Contact forces on a line: energy bounds for AAABC with masses 6 : 1 : 4

Particles on a continuous line, at zero total momentum, have H = Σpᵢ²/2mᵢ − Σgᵢⱼ δ(xᵢ − xⱼ), with ħ = 1, masses m_A = 6, m_B = 1 and m_C = 4, and couplings g_AA = 2, g_AB = 1, g_AC = 1 and g_BC = 0. Like particles are bosons. Bound the bottom E of the spectrum of AAABC, and test its stability.

Bounds given as decimals are rounded outwards (lower ones down, upper ones up), and decimal values of ε down. Percentages come from the printed numbers.

Pairs. If the kinetic energy is shared out as Σaᵢⱼpᵢⱼ², with pᵢⱼ conjugate to xᵢ − xⱼ, each attractive pair contributes at least −g²/4a. With μ the reduced mass, the naive a = 1/(8μ) drops the pairs' overall motion, and Hall and Post's a = (mᵢ + mⱼ)/(2μΣm) does not. Their optimized version also mixes spectators' momenta into each pᵢⱼ (particles are numbered alphabetically). Percentages are gaps to the best upper bound, relative to its size.
The attractive pairs AA, AB and AC get a = (1/24, 7/48, 5/96) and E ≥ 3 × (−24) + 3 × (−12/7) + 3 × (−24/5) = −3204/35 (148%), or a = (2/23, 49/276, 25/276) and E ≥ 3 × (−23/2) + 3 × (−69/49) + 3 × (−69/25) ≥ −47.01 (28%). With p₁₂ = (p₁ − p₂)/2, p₁₄ = (p₁ − p₄)/2 + (23/50)(p₂ + p₃) + (137/300)p₅ and p₁₅ = (p₁ − p₅)/2 + (1/4)(p₂ + p₃) + (11/48)p₄, the shares can be a = (0.1046, 0.1841, 0.07324), rounded down, and E ≥ −43.00 (17%).

Orderings. Cut space into the orderings of the particles, and split each contact's g into shares y and y′ for the two orderings that meet there. In one ordering, give the particles numbers u that step up by y from left to right. Completing the squares |∂ᵢΨ + 2mᵢuᵢΨ|², with Σmu shifted to 0, absorbs those shares and leaves the energy ε = −2[Σmu² − (Σmu)²/Σm], so E ≥ min ε. One choice is y = g/2. Another is Barta's, 2mᵢuᵢ = −∂ᵢ ln ψ for ψ = exp(−Σκᵢⱼ|xᵢ − xⱼ|) with κ = μg, and then ε is ψ's local energy. Mirror images are counted together.
Here κ = 6 (AA), 6/7 (AB), 12/5 (AC) and 0 (BC).
ordering | ε for y = g/2 | 2mu from ψ | its ε
AAABC | −957/23 | −534/35, −114/35, 306/35, 18/7, 36/5 | −36.44
AAACB | −957/23 | −534/35, −114/35, 306/35, 36/5, 18/7 | −36.44
AABAC | −893/23 | −534/35, −114/35, 6/7, 366/35, 36/5 | −36.25
AABCA | −597/23 | −534/35, −114/35, 6/7, 12/5, 534/35 | −40.77
AACAB | −677/23 | −534/35, −114/35, 12/5, 474/35, 18/7 | −39.60
AACBA | −597/23 | −534/35, −114/35, 12/5, 6/7, 534/35 | −40.77
ABAAC | −917/23 | −534/35, −6/7, −54/35, 366/35, 36/5 | −35.56
ABACA | −605/23 | −534/35, −6/7, −54/35, 12/5, 534/35 | −40.09
ACAAB | −701/23 | −534/35, −12/5, 54/35, 474/35, 18/7 | −38.91
BAAAC | −1029/23 | −18/7, −474/35, −54/35, 366/35, 36/5 | −34.39
Halving is limited by BAAAC, where u = (0, 1/2, 3/2, 5/2, 3) and E ≥ −2[177/2 − 39²/23] = −1029/23 (21%). Barta's choice is limited by AABCA, and gives E ≥ −40.77 (11%).

Best shares. Maximizing min ε, with y + y′ ≥ g at each contact, is a convex problem, whose solution is rounded here. The last column compares its multipliers with the orderings' probabilities in the best one-term trial state, each rounded so that they add up to 1.
ordering | y | ε | probability
AAABC | 1, 1, 0.53, −0.318 | −36.90 | 0.073 / 0.074
AAACB | 1, 1, 0.212, 0.318 | −36.90 | 0.220 / 0.223
AABAC | 1, 0.638, 0.47, 0.159 | −36.88 | 0.041 / 0.041
AABCA | 1, 0.685, −0.114, 0.841 | −36.90 | 0.023 / 0.022
AACAB | 1, 0.523, 0.788, 0.216 | −36.87 | 0.142 / 0.139
AACBA | 1, 0.524, 0.114, 0.784 | −36.87 | 0.025 / 0.024
ABAAC | 0.759, 0.362, 1, 0.152 | −36.89 | 0.047 / 0.046
ABACA | 0.788, 0.315, 0.476, 0.848 | −36.91 | 0.026 / 0.024
ACAAB | 0.837, 0.477, 1, 0.212 | −36.90 | 0.145 / 0.139
BAAAC | 0.241, 1, 1, 0.163 | −36.89 | 0.258 / 0.268
So E ≥ −36.91, and with six decimals in y, E ≥ −36.888 (0.079%, 0.1 s).

Upper bounds. The state exp(−Σ c × gap between neighbours) is continuous if each rate c depends only on the two groups that the gap separates, and an ordering then has weight Π1/c, as does its mirror image.
Barta's ψ has c = 534/35 (A|AABC), 18/7 (B|AAAC), 36/5 (C|AAAB), 648/35 (AA|ABC), 564/35 (AB|AAC), 618/35 (AC|AAB) and 342/35 (BC|AAA), and the weighted mean of its unrounded ε gives E ≤ −36.80. Rates (15, 2.6, 7.8, 18, 16, 18, 10) give −36.812, and a sum of six such terms gives −36.859 (6.1 s).

Result. The same method bounds the fragments, whose energies are the break-up thresholds. For the whole cluster, −36.888 ≤ E ≤ −36.859. The thresholds obey E(AAAC) ≥ −33.258, E(AAAB) ≥ −27.573, E(AAA) + E(BC) ≥ −24.000 and E(AABC) ≥ −11.945, and the rest are no lower than the last, so AAABC is stable by at least 3.6.